Weighted cluster bounds for the ionic t–V model on the decorated triangular lattice at n = 3/4

Spinless fermions move on an infinite two-dimensional lattice with sites A, B, C and D in each cell. Each cell's bonds, with the far end's cell offset in brackets, are A–B, A–C, A–D, B–A(1,0), C–A(0,1), D–A(1,1). Coordination numbers are 6 for A, and 2 for B, C and D.

  H = Σ_bonds [−t T_ij + V n_i n_j] + Σ_sites ε n_i,

with T_ij = c†_i c_j + h.c. and n_i = c†_i c_i. Here t = 1 and V = 4; ε = −1 on A; ε = 1 on B, C and D. There are n = 3/4 fermions per site, or 3 per cell, and e is the ground-state energy per site. How well do clusters of 2 to 14 sites bound e from below?

Bounds are rounded outwards (lower ones down, upper ones up), and levels are rounded down unless marked “about”. Unless stated otherwise, gaps and percentages come from the printed numbers.

Single bonds. Sharing each site's terms equally among its bonds writes H − μ Σ n_i, with μ = 23.5, as a sum of two-site operators h.
  6 per cell (1 = A, 2 = B): h = −T_12 + 4 n_1 n_2 − (49/12) n_1 − 11.25 n_2. With N = 0 to 2 fermions the lowest levels are 0, −23/3 − (1/12)√1993 ≥ −11.3870 and −34/3.
A cell has ⟨Σ n_i⟩ = 3, so e ≥ [6 × (−11.387) + 23.5 × 3]/4 = 0.5445.

Upper bounds come from trial states. Uncorrelated sites, filled at random so as to minimize just the on-site terms, have energy 4.25. A Hartree–Fock state with about equal densities on equivalent sites gives e ≤ 0.668137. Separate strips holding 8/9 of the bonds, in matrix-product states of bond dimension 20, give e ≤ 0.677687. A gap is the distance from a lower bound to 0.668137, relative to the energy 4.25 − 0.668137 = 3.581863 gained over the uncorrelated sites.

Anderson's clusters. Averaging a ground state over the lattice's symmetries keeps its energy and gives equivalent terms equal means. The equivalent sites are B ~ C ~ D. So if a cluster operator h has the same total coefficient, for each type of term, as one cell of H − μ Σ n_i, then 4e − 3μ = ⟨h⟩, which is at least the lowest level λ of h over all sectors of particle number. Each bound has its own best μ, and a cluster's means refer to a mixture of the lowest states of h with the right density. The table gives the lower bound on e when each total is shared equally, and when the shares are optimized. Sites are named by position, so B10 is site B of cell (1,0).
row | sites | shape | bonds | largest sector | equal weights | optimized | gap | seconds
(a) | A00 B00 D00 | path | 2 | 3 | 0.547437 | 0.547437 | 3.4% | <0.1
(b) | A00 B00 A10 | path | 2 | 3 | 0.666450 | 0.666450 | 0.047% | <0.1
(c) | A00 B00 C00 D00 | star | 3 | 6 | 0.547437 | 0.547437 | 3.4% | <0.1
(d) | A00 B00 D00 A10 | path | 3 | 6 | 0.585679 | 0.666450 | 0.047% | <0.1
(e) | A00 B00 D00 A10 C10 | path | 4 | 10 | 0.611980 | 0.666450 | 0.047% | <0.1
(f) | A00 B00 D00 A10 A11 | path | 4 | 10 | 0.643406 | 0.666630 | 0.042% | <0.1
(g) | A00 B00 D00 A10 C10 A11 | 6-ring | 6 | 20 | 0.667445 | 0.667445 | 0.019% | <0.1
(h) | A00 B00 C00 D00 A01 B01 A11 | 6-ring, one dangling site | 7 | 35 | 0.641986 | 0.667442 | 0.019% | 0.1
(i) | D00 B01 C10 A11 B11 C11 D11 | star | 6 | 35 | 0.664625 | 0.664625 | 0.098% | 0.1
(j) | A00 B00 C00 D00 A01 B01 C10 A11 | 6-ring, two dangling sites | 8 | 70 | 0.623588 | 0.667440 | 0.019% | 0.2
(k) | A00 D00 B01 C10 A11 B11 C11 D11 | tree | 7 | 70 | 0.306725 | 0.667598 | 0.015% | 0.3
(l) | A00 B00 C00 D00 A01 B01 A10 C10 A11 | two 6-rings | 10 | 126 | 0.654382 | 0.667554 | 0.016% | 0.2
(m) | A00 B00 C00 D00 A01 B01 A10 C10 A11 B11 | two 6-rings, one dangling site | 11 | 252 | 0.640606 | 0.667554 | 0.016% | 0.6
(n) | A00 B00 D00 B01 A10 C10 A11 B11 C11 D11 | 6-ring, four dangling sites | 10 | 252 | 0.589213 | 0.667710 | 0.012% | 0.6
(o) | A00 B00 C00 D00 A01 B01 D01 A10 C10 A11 C11 A12 | three 6-rings | 14 | 924 | 0.649342 | 0.667635 | 0.014% | 1
(p) | A00 B00 C00 D00 A01 B01 A10 C10 A11 B11 C11 D11 | two 6-rings, three dangling sites | 13 | 924 | 0.619318 | 0.667756 | 0.011% | 2
(q) | A00 B00 C00 D00 A01 B01 D01 A10 C10 A11 B11 C11 D11 A12 | three 6-rings, two dangling sites | 16 | 3432 | 0.632269 | 0.667785 | 0.0098% | 5
With equal weights (c), (d), (e), (f), (h), (i), (j), (k), (l), (m), (n), (o), (p) and (q) each lose to some smaller cluster. Optimized, (n) with 10 sites beats every equal-weight row.

Number the sites as listed, from 1. Row (d) has bonds 12 13 24. Its optimized weights, at μ = 22.81, round to
  h = −2.89 T_12 − 3.11 T_24 + 13.99 n_1 n_2 + 0.02 n_1 n_3 + 9.99 n_2 n_4 − 13.89 n_1 − 9.92 n_4 − 65.42 n_2 − 0.01 n_3.
With 0, 1, 2, … fermions the lowest levels are about 0.00, −65.754, −65.764, −65.764, −65.24. The proved minimum gives e ≥ [−65.764205 + 22.81 × 3]/4 ≥ 0.666448. A separate certificate, not shown, has less rounded coefficients, and its own minimum over all particle numbers gives 0.666450.

Row (h) has bonds 12 13 14 35 47 56 67. In its certificate, at μ = 23.028, h is the sum over rows of the coefficient times the average of the operators.
operators | equal share | mean at equal shares (uncertified) | optimized coefficient, rounded
T_ij, total −6:
  T_12 | 1/7 | 0.12 | 0
  T_13, T_14 | 2/7 | 0.12 | −1.907
  T_35, T_47 | 2/7 | 0.15 | −1.911
  T_56, T_67 | 2/7 | 0.16 | −2.182
n_i n_j, total 24:
  n_1 n_2 | 1/7 | 0.01 | −0.005
  n_1 n_3, n_1 n_4 | 2/7 | 0.01 | 7.896
  n_3 n_5, n_4 n_7 | 2/7 | 0.03 | 7.84
  n_5 n_6, n_6 n_7 | 2/7 | 0.03 | 8.269
n_i on A, total −24.028:
  n_1 | 1/3 | 0.01 | −7.905
  n_5, n_7 | 2/3 | 0.04 | −16.123
n_i on B, C and D, total −66.084:
  n_2 | 1/4 | 1.00 | 0
  n_3, n_4 | 1/2 | 0.99 | −42.256
  n_6 | 1/4 | 0.99 | −23.828
The levels are about 0.00, −23.98, −45.28, −66.414, −66.414, −66.415, −66.383, −66.11. The proved minimum gives e ≥ [−66.414512 + 23.028 × 3]/4 = 0.667372. A separate certificate with less rounded coefficients gives 0.667442. Equal weights let ⟨T_56⟩ exceed ⟨T_13⟩ by 0.04, and the optimum brings both to about 0.11. Site 2 ends up nearly unused.

Reweighting (h) gains 0.025456, or 97% of its gap at equal weights. By the unrounded bounds of separate runs, reweighting only n_i gives 50% of that gain, only n_i n_j gives 42% and only T_ij gives 8%. Reweighting all but n_i gives 44%, all but n_i n_j gives 90% and all but T_ij gives 98%.

Result: 0.667785 ≤ e ≤ 0.668137, a gap of 0.0098%. The lower bound comes from row (q), by a separate certificate that is not shown.